Ising model on the ruby lattice, with J₁, J₂, J₃ and Y

The infinite ruby lattice has sites (−1,−1), (2,−1), (1,1), (3,1), (−1,2), (1,3), repeated with periods (5,0) and (0,5), with metric R² = x² + xy + y². Each site has a spin σ = ±1, and H = Σ J σᵢσⱼ + Σ Y σᵢσⱼσₖσₗ, counting each pair once, with couplings labelled by symmetry class. Y acts on every image of the 4-site cluster (2,−1), (1,1), (3,1), (1,3) (2 per site).

class | R² | example | pairs per site
1 | 3 | (2,−1) to (1,1) | 1
2 | 4 | (1,1) to (3,1) | 1
3 | 7 | (4,−1) to (1,1) | 1

Bound the ground-state energy per site, E₀, for (J₁, J₂, J₃, Y) = (3, 1, 1, −2), (−4, 1, 1, 1), (−8, 3, 7, −1) and (10, 10, −9, 3).

With spatial averages C = ⟨σᵢσⱼ⟩ and U = ⟨σᵢσⱼσₖσₗ⟩, the energy per site is E = J₁C₁ + J₂C₂ + J₃C₃ + 2YU. An inequality that holds in every state of a small cluster can be averaged over all the cluster's symmetry images. That makes it a linear constraint on these moments in any configuration, periodic or not. Below, a, b, c, … are the values on a cluster's sites, in order, and brackets give the classes of their pairs. Each step adds a constraint that the last optimum violates, and minimizes E again. The steps were picked from a wider search, with the final certificate known.

For (3, 1, 1, −2), E = 3C₁ + C₂ + C₃ − 4U. Term by term, E ≥ −9 at the moments (C₁, C₂, C₃, U) = (−1, −1, −1, 1).
On the right triangle a (2,−1), b (1,1), c (3,1) [ab in class 1; bc in 2; ac in 3], ⟨(a+b+c)²⟩ = 3 + 2C₁ + 2C₂ + 2C₃ ≥ 1, as the sum is odd, so L₁ = 1 + C₁ + C₂ + C₃ ≥ 0. It was −2 at the last optimum; now linear programming gives E ≥ −7 at (−1, −1, 1, 1).
On the equilateral triangle a (1,1), b (3,1), c (1,3) [all pairs in class 2], (a+b+c)² ≥ 1 gives L₂ = 1 + 3C₂ ≥ 0. It was −2, but (−1, −1/3, 1/3, 1) still reaches −7.
On a (2,−1), b (1,1), c (3,1), d (1,3), add these lines, whose means follow the arrows:
  ab → C₁
  −cd → −C₂
  −abcd → −U
Over 2⁴ states the least sum is −1, so L₃ = 1 + C₁ − C₂ − U ≥ 0. It was −2/3; now E ≥ −17/3 at (−1/3, −1/3, −1/3, 1).
On a (2,−1), b (4,−1), c (1,1), d (3,1), e (1,3), add:
  ac + bd → 2C₁
  ab + cd − (ce + de) → 0, in class 2
  ad + bc → 2C₃
  −(acde + bcde) → −2U
Over 2⁵ states the least sum is −2, so L₄ = 1 + C₁ + C₃ − U ≥ 0. It was −2/3; now E ≥ −5 at (−1/3, −1/3, 1/3, 1).
On the sites of L₃, add:
  bd → C₂
  −ac → −C₃
  −abcd → −U
Over 2⁴ states the least sum is −1, so L₅ = 1 + C₂ − C₃ − U ≥ 0. It was −2/3; now E ≥ −13/3 at (−1, −1/3, 1/3, 1/3).
The certificate is E + 13/3 = (1/3)L₂ + L₃ + 2L₄ + L₅, in which no term is negative. From above, a search of periodic cells suggests σ = −1 only where y ≡ 1, 4, 7, 8 mod 10 (12-site cell). Per cell 12 of 12, 8 of 12 and 4 of 12 pairs are antiparallel, which matches the optimum, so E₀ = −13/3.
Relative to the ordering energy (a uniformly random configuration’s energy minus this one’s), 13/3, the gap went 108%, 62%, 62%, 31%, 15%, 0, and dropping one constraint reopens it to 15% (L₃), 31% (L₄) or 15% (L₅). Dropping just L₂ costs nothing. For general couplings the multipliers are (3J₁ + J₂ − J₃ + 4Y)/3 on L₂, 2J₁ − J₃ + 2Y on L₃, J₃ − J₁ − 2Y on L₄ and −J₁ − 2Y on L₅. Varying J₃ alone, the proof holds for −1 ≤ J₃ ≤ 2.

For (−4, 1, 1, 1), E = −4C₁ + C₂ + C₃ + 2U. With L₁ to L₅, E ≥ −22/3 at (1, −1/3, −1, −1).
On the sites of L₁, (a−b+c)² ≥ 1 gives L₆ = 1 − C₁ − C₂ + C₃ ≥ 0. It was −2/3; now E ≥ −20/3 at (1, −1/3, −1/3, −1).
On the sites of L₃, add:
  −ab → −C₁
  −cd → −C₂
  abcd → U
Over 2⁴ states the least sum is −1, so L₇ = 1 − C₁ − C₂ + U ≥ 0. It was −2/3; now E ≥ −16/3 at (1, −1/3, −1/3, −1/3).
The certificate is E + 16/3 = (4/3)L₂ + L₆ + 2L₇ + (1 − C₁). Take σ = −1 only where y ≡ 1, 2, 8, 9 mod 10 (12-site cell). Per cell 0 of 12, 8 of 12 and 8 of 12 pairs are antiparallel, which matches the optimum, so E₀ = −16/3.
Relative to the ordering energy, 16/3, the gap went 38%, 25%, 0, and dropping one constraint reopens it to 50% (L₂), 13% (L₆) or 25% (L₇). For general couplings the multipliers are (J₂ + J₃ + 2Y)/3 on L₂, J₃ on L₆, 2Y on L₇ and −J₁ − J₃ − 2Y on (1 − C₁). Varying J₃ alone, the proof holds for 0 ≤ J₃ ≤ 2.

For (−8, 3, 7, −1), E = −8C₁ + 3C₂ + 7C₃ − 2U. With L₁ to L₇, E ≥ −40/3 at (1, −1/3, −1/3, 1).
On the sites of L₃, add:
  −ab → −C₁
  cd → C₂
  −abcd → −U
Over 2⁴ states the least sum is −1, so L₈ = 1 − C₁ + C₂ − U ≥ 0. It was −4/3; now E ≥ −34/3 at (1/3, −1/3, −1, 1/3).
The certificate is E + 34/3 = (7/3)L₂ + 6L₆ + 2L₈ + (1 + C₃). Take σ = −1 only where y ≡ 1, 2 mod 5 (6-site cell). Per cell 2 of 6, 4 of 6 and 6 of 6 pairs are antiparallel, which matches the optimum, so E₀ = −34/3.
Relative to the ordering energy, 34/3, the gap went 18%, 0, and dropping one constraint reopens it to 41% (L₂), 35% (L₆) or 18% (L₈). As U = 1/3 + (2/3)L₂ + L₆ − L₈ − (1 + C₃), any configuration within ε of E₀ has 1/3 − ε ≤ U ≤ 1/3 + (2/7)ε.

For (10, 10, −9, 3), E = 10C₁ + 10C₂ − 9C₃ + 6U. With L₁ to L₈, E ≥ −85/3 at (−1, −1/3, 1, −1).
On the sites of L₁, (a+b−c)² ≥ 1 gives L₉ = 1 + C₁ − C₂ − C₃ ≥ 0. It was −2/3; now E ≥ −67/3 at (−1, −1/3, 1/3, −1).
On the sites of L₃, add:
  ab → C₁
  cd → C₂
  abcd → U
Over 2⁴ states the least sum is −1, so L₁₀ = 1 + C₁ + C₂ + U ≥ 0. It was −4/3; now E ≥ −53/3 at (−1/3, −1/3, 1, −1/3).
The certificate is E + 53/3 = (8/3)L₅ + (4/3)L₉ + (26/3)L₁₀ + 5(1 − C₃). Take σ = −1 only where y ≡ 2, 3 mod 5 (6-site cell). Per cell 4 of 6, 4 of 6 and 0 of 6 pairs are antiparallel, which matches the optimum, so E₀ = −53/3.
Relative to the ordering energy, 53/3, the gap went 60%, 26%, 0, and dropping one constraint reopens it to 7.5% (L₉) or 26% (L₁₀). Dropping just L₅ costs nothing. As U = −1/3 − (2/3)L₅ − (1/3)L₉ + (1/3)L₁₀ + (1 − C₃), any configuration within ε of E₀ has −1/3 − (1/4)ε ≤ U ≤ −1/3 + (1/5)ε.

The searches whose results were kept took 0.4 s.